A ladder of bounds on the lowest ¹Σ⁺, ³Σ⁺ and ³Π levels of LiHeH₂⁵⁺ (line, R = 1.25 bohr)

Two electrons move in the continuum around fixed nuclei: Li, H(1), He and H(2) lie on a line in that order, with spacing R, where R = 1.25. In atomic units Ĥ = h₁ + h₂ + 1/r₁₂, with h = −∇²/2 − 3/r_Li − 1/r_H(1) − 2/r_He − 1/r_H(2). Energies omit the nuclear repulsion, 2·2/1.25 + 3/1.25 + 1/2.5 + 6/2.5 + 3/3.75 = 9.2. The point group is C∞v, of whose rotations about the z axis only multiples of 45° are used to sort the states. In each of the sectors ¹Σ⁺ (totally symmetric), ³Σ⁺ and ³Π (transforming like x), the levels are E₀ ≤ E₁ ≤ …, with each multiplet counted once. Enclose E₀.

Bounds are rounded outwards (lower ones and ρ down, upper ones up). Percentage gaps come from the printed numbers.

The simplest bound unites the centres. With the hydrogen-like g_A = −∇²/2 − 7/r_A, h = (3/7)g_Li + (1/7)g_H(1) + (2/7)g_He + (1/7)g_H(2), so dropping the repulsion and filling each g's shells gives at least −49 for singlets (1s²) and −30.625 for triplets (1s 2s). The states of h below −1.53 are counted by the eigenvalues above 1 of its Birman–Schwinger kernel. Expanding that in 1540 Sturmians, with a bound on the rest, shows that eigenvalue number 18 is at most 0.959, so there are only 17: 7×σ + 4×π + δ. Gaussian orbitals |i⟩ approximate those, and 3×σ + 2×π more allow for correlation. Bounds on their residuals prove h ≥ Σ eᵢ|i⟩⟨i| − 1.53(1 − P), where P projects on all 24. These are the main ones used below, with their radius about the centre of charge, their mean inverse distance from each kind of centre (which shows where they sit) and their e:

orbital | √⟨r²⟩ | ⟨1/r_Li⟩ | ⟨1/r_H(1)⟩ | ⟨1/r_He⟩ | ⟨1/r_H(2)⟩ | e
1σ | 1.48 | 2.94 | 0.86 | 0.42 | 0.27 | −6.409
2σ | 1.23 | 0.49 | 0.98 | 1.90 | 0.72 | −4.865
3σ | 1.35 | 0.84 | 1.33 | 0.95 | 0.61 | −3.643
1π | 1.68 | 0.71 | 0.75 | 0.55 | 0.35 | −2.926
4σ | 2.4 | 0.41 | 0.54 | 0.88 | 1.12 | −2.580
5σ | 2.4 | 0.78 | 0.56 | 0.36 | 0.29 | −2.435
2π | 2.0 | 0.57 | 0.57 | 0.65 | 0.48 | −2.388
3π | 2.8 | 0.43 | 0.49 | 0.46 | 0.44 | −1.711
4π | 3.0 | 0.42 | 0.41 | 0.39 | 0.32 | −1.598

¹Σ⁺ has 10·11/2 (σ⊗σ) + 6·7/2 (π⊗π) + 1·2/2 (δ⊗δ) = 77 configurations. ³Σ⁺ has 10·9/2 (σ⊗σ) + 6·5/2 (π⊗π) = 60 configurations. ³Π has 10·6 (σ⊗π) + 6·1 (π⊗δ) = 66 configurations. Without repulsion a configuration has its bare energy, the sum of its e. A state with an electron outside P is only known to lie above −6.409 − 1.53 = −7.939, a ceiling on every bound from these orbitals. Bazley's projection restores part of the repulsion: by Cauchy–Schwarz, 1/r₁₂ is at least the operator that is (Q r₁₂ Q)⁻¹ on a set Q of configurations and 0 elsewhere, so that replacement lowers every level.

Alone in Q, a configuration is lifted by 1/⟨r₁₂⟩, which is less than its true ⟨1/r₁₂⟩, while the others stay at their bare energies. The lowest few are:

sector | configuration | bare | ⟨r₁₂⟩ | bare + 1/⟨r₁₂⟩ | ⟨1/r₁₂⟩
¹Σ⁺ | (1σ)² | −6.409 − 6.409 = −12.818 | 0.7512 | −11.49 | 1.83
¹Σ⁺ | 1σ 2σ | −6.409 − 4.865 = −11.274 | 2.322 | −10.84 | 0.513
¹Σ⁺ | 1σ 3σ | −6.409 − 3.643 = −10.052 | 1.792 | −9.49 | 0.856
¹Σ⁺ | (2σ)² | −4.865 − 4.865 = −9.730 | 1.139 | −8.85 | 1.21
³Σ⁺ | 1σ 2σ | −6.409 − 4.865 = −11.274 | 2.364 | −10.85 | 0.465
³Σ⁺ | 1σ 3σ | −6.409 − 3.643 = −10.052 | 1.900 | −9.53 | 0.667
³Σ⁺ | 1σ 4σ | −6.409 − 2.580 = −8.989 | 3.286 | −8.68 | 0.377
³Σ⁺ | 1σ 5σ | −6.409 − 2.435 = −8.844 | 1.902 | −8.32 | 0.635
³Π | 1σ 1π | −6.409 − 2.926 = −9.335 | 1.828 | −8.79 | 0.658
³Π | 1σ 2π | −6.409 − 2.388 = −8.797 | 2.421 | −8.38 | 0.528
³Π | 1σ 3π | −6.409 − 1.711 = −8.120 | 2.991 | −7.79 | 0.429
³Π | 1σ 4π | −6.409 − 1.598 = −8.007 | 3.081 | −7.68 | 0.397

With Q made of all configurations of the lowest orbitals (17 s in all), each sector's first two levels are bounded as follows:

orbitals | size of Q in ¹Σ⁺ | E₀ ≥ | E₁ ≥ | size of Q in ³Σ⁺ | E₀ ≥ | E₁ ≥ | size of Q in ³Π | E₀ ≥ | E₁ ≥
1 | 1 | −11.487 | −11.274 | 0 | −11.274 | −10.052 | 0 | −9.335 | −8.797
2 | 3 | −11.482 | −10.826 | 1 | −10.851 | −10.052 | 0 | −9.335 | −8.797
3 | 6 | −11.463 | −10.799 | 3 | −10.834 | −9.488 | 0 | −9.335 | −8.797
5 | 7 | −11.461 | −10.798 | 3 | −10.834 | −9.488 | 3 | −8.797 | −8.789
7 | 16 | −11.437 | −10.797 | 10 | −10.831 | −9.463 | 5 | −8.797 | −8.785
12 | 25 | −11.423 | −10.793 | 16 | −10.830 | −9.457 | 14 | −8.782 | −8.320
17 | 39 | −11.420 | −10.793 | 27 | −10.829 | −9.454 | 32 | −8.774 | −8.307
20 | 52 | −11.411 | −10.792 | 38 | −10.829 | −9.451 | 45 | −8.772 | −8.293
24 | 77 | −11.321 | −10.782 | 60 | −10.826 | −9.434 | 66 | −8.762 | −8.283

For a normalized ψ of K symmetrized correlated Gaussians, λ = ⟨Ĥ⟩ is an upper bound and r = (Ĥ − λ)ψ is the residual. If λ < ρ ≤ E₁, then (Ĥ − E₀)(Ĥ − ρ) ≥ 0, which gives Temple's E₀ ≥ λ − ‖r‖²/(ρ − λ). Even with half its kinetic energy, h is certified to stay above −13. So with T the electrons' kinetic energy and any s > 0, Ĥ + c ≥ (T + s)/2 for c = 26 + s/2. Dividing the product by Ĥ + c discounts the residual's short wavelengths, and gives the weighted bound E₀ ≥ λ − μ(ρ + c)/(ρ − λ) for a certified μ ≥ 2⟨r|(T + s)⁻¹|r⟩. Both norms are rounded up far enough to cover the rounding of λ.

¹Σ⁺ has ρ = −10.782, s = 5 and c = 28.5:

K | λ | ‖r‖² | μ | Temple's bound | weighted bound | seconds
4 | −11.058 | 23.2 | 0.147 | −95.2 | −20.495 | 0.1
8 | −11.131 | 17.1 | 0.0800 | −60.2 | −15.193 | 0.3
16 | −11.167 | 11.0 | 0.0285 | −39.8 | −12.479 | 0.7
32 | −11.178 | 5.06 | 0.00562 | −24.0 | −11.430 | 1.5
64 | −11.1811 | 2.57 | 0.000689 | −17.63 | −11.2117 | 4.8
128 | −11.18143 | 1.04 | 6.01×10⁻⁵ | −13.79 | −11.18410 | 15
256 | −11.181453 | 0.410 | 5.30×10⁻⁶ | −12.21 | −11.181689 | 50

In the last row ρ − λ = 0.399453, so the weighted bound subtracts 5.30×10⁻⁶·17.718/0.399453 ≤ 0.000236.

³Σ⁺ has ρ = −9.434, s = 5 and c = 28.5:

K | λ | ‖r‖² | μ | Temple's bound | weighted bound | seconds
4 | −10.665 | 21.2 | 0.217 | −27.9 | −14.026 | 0.1
8 | −10.769 | 15.6 | 0.0847 | −22.5 | −11.979 | 0.3
16 | −10.806 | 9.34 | 0.0231 | −17.62 | −11.128 | 0.7
32 | −10.8153 | 4.26 | 0.00450 | −13.90 | −10.8775 | 1.7
64 | −10.81709 | 2.31 | 0.000615 | −12.49 | −10.82557 | 4.2
128 | −10.817328 | 0.715 | 5.46×10⁻⁵ | −11.335 | −10.818081 | 12
256 | −10.8173473 | 0.332 | 5.61×10⁻⁶ | −11.058 | −10.8174247 | 45

In the last row ρ − λ = 1.3833473, so the weighted bound subtracts 5.61×10⁻⁶·19.066/1.3833473 ≤ 0.0000774.

³Π has ρ = −8.283, s = 10 and c = 31 (its Gaussians also reach ³Φ, which Bazley's bound puts above −7.939):

K | λ | ‖r‖² | μ | Temple's bound | weighted bound | seconds
4 | −8.630 | 16.5 | 0.110 | −56.2 | −15.832 | 0.3
8 | −8.712 | 10.3 | 0.0432 | −32.8 | −11.000 | 0.7
16 | −8.740 | 6.97 | 0.0129 | −24.0 | −9.382 | 1.7
32 | −8.747 | 3.36 | 0.00305 | −15.99 | −8.897 | 4.1
64 | −8.7488 | 1.82 | 0.000546 | −12.66 | −8.7755 | 8.9
128 | −8.74908 | 0.740 | 0.000121 | −10.34 | −8.75498 | 23
256 | −8.74912 | 0.555 | 3.59×10⁻⁵ | −9.94 | −8.75087 | 76

In the last row ρ − λ = 0.46612, so the weighted bound subtracts 3.59×10⁻⁵·22.717/0.46612 ≤ 0.00175.

Here are the lower bounds together. In brackets is each one's gap to the best upper bound, relative to the ionization energy (the ion's ground energy, from a separate trial function, less this level's upper bound: −6.405 + 11.181 = 4.776 for ¹Σ⁺, −6.405 + 10.817 = 4.412 for ³Σ⁺, −6.405 + 8.749 = 2.344 for ³Π).

method | ¹Σ⁺ | ³Σ⁺ | ³Π
united centres | −49 (792%) | −30.625 (449%) | −30.625 (933%)
bare | −12.818 (34%) | −11.274 (10%) | −9.335 (25%)
Bazley, one configuration | −11.487 (6.4%) | −10.851 (0.76%) | −8.797 (2.0%)
Bazley, 24 orbitals | −11.321 (2.9%) | −10.826 (0.20%) | −8.762 (0.55%)
Temple | −12.21 (22%) | −11.058 (5.5%) | −9.94 (51%)
weighted | −11.181689 (0.0049%) | −10.8174247 (0.0018%) | −8.75087 (0.075%)
E₀ ∈ | [−11.181689, −11.181453] | [−10.8174247, −10.8173473] | [−8.75087, −8.74912]

³Σ⁺ − ¹Σ⁺ is in [0.3640283, 0.3643417], and the first row whose bound on ³Σ⁺ proves that order is "Bazley, one configuration". ³Π − ¹Σ⁺ is in [2.430583, 2.432569], and the first row whose bound on ³Π proves that order is "bare". Adding 9.2 for the centres puts ¹Σ⁺ above −1.982, at least 5.240 above separated ground-state Li⁺ + He²⁺ + H⁺ + H⁺ (at most −(3 − 5/16)² ≤ −7.222, by a screened 1s² trial function). Adding 9.2 for the centres puts ³Σ⁺ above −1.618, at least 4.882 above separated ground-state Li²⁺ + He⁺ + H⁺ + H⁺ (−9/2 − 2 = −6.5). The lowest triplet is ³Σ⁺, as the same methods give ³Π ≥ −8.75087 and at least −7.939 in every other sector. The last trial functions have these means, which are not bounds (Σ runs over the electrons, and equivalent centres are averaged):

state | kinetic energy | r₁₂ | 1/r₁₂ | Σ1/r_Li | Σ1/r_H(1) | Σ1/r_He | Σ1/r_H(2)
¹Σ⁺ | 6.763 | 1.10 | 1.347 | 4.916 | 1.858 | 1.039 | 0.608
³Σ⁺ | 6.553 | 2.47 | 0.438 | 3.413 | 1.750 | 2.392 | 1.033
³Π | 5.530 | 2.29 | 0.512 | 3.465 | 1.550 | 1.068 | 0.709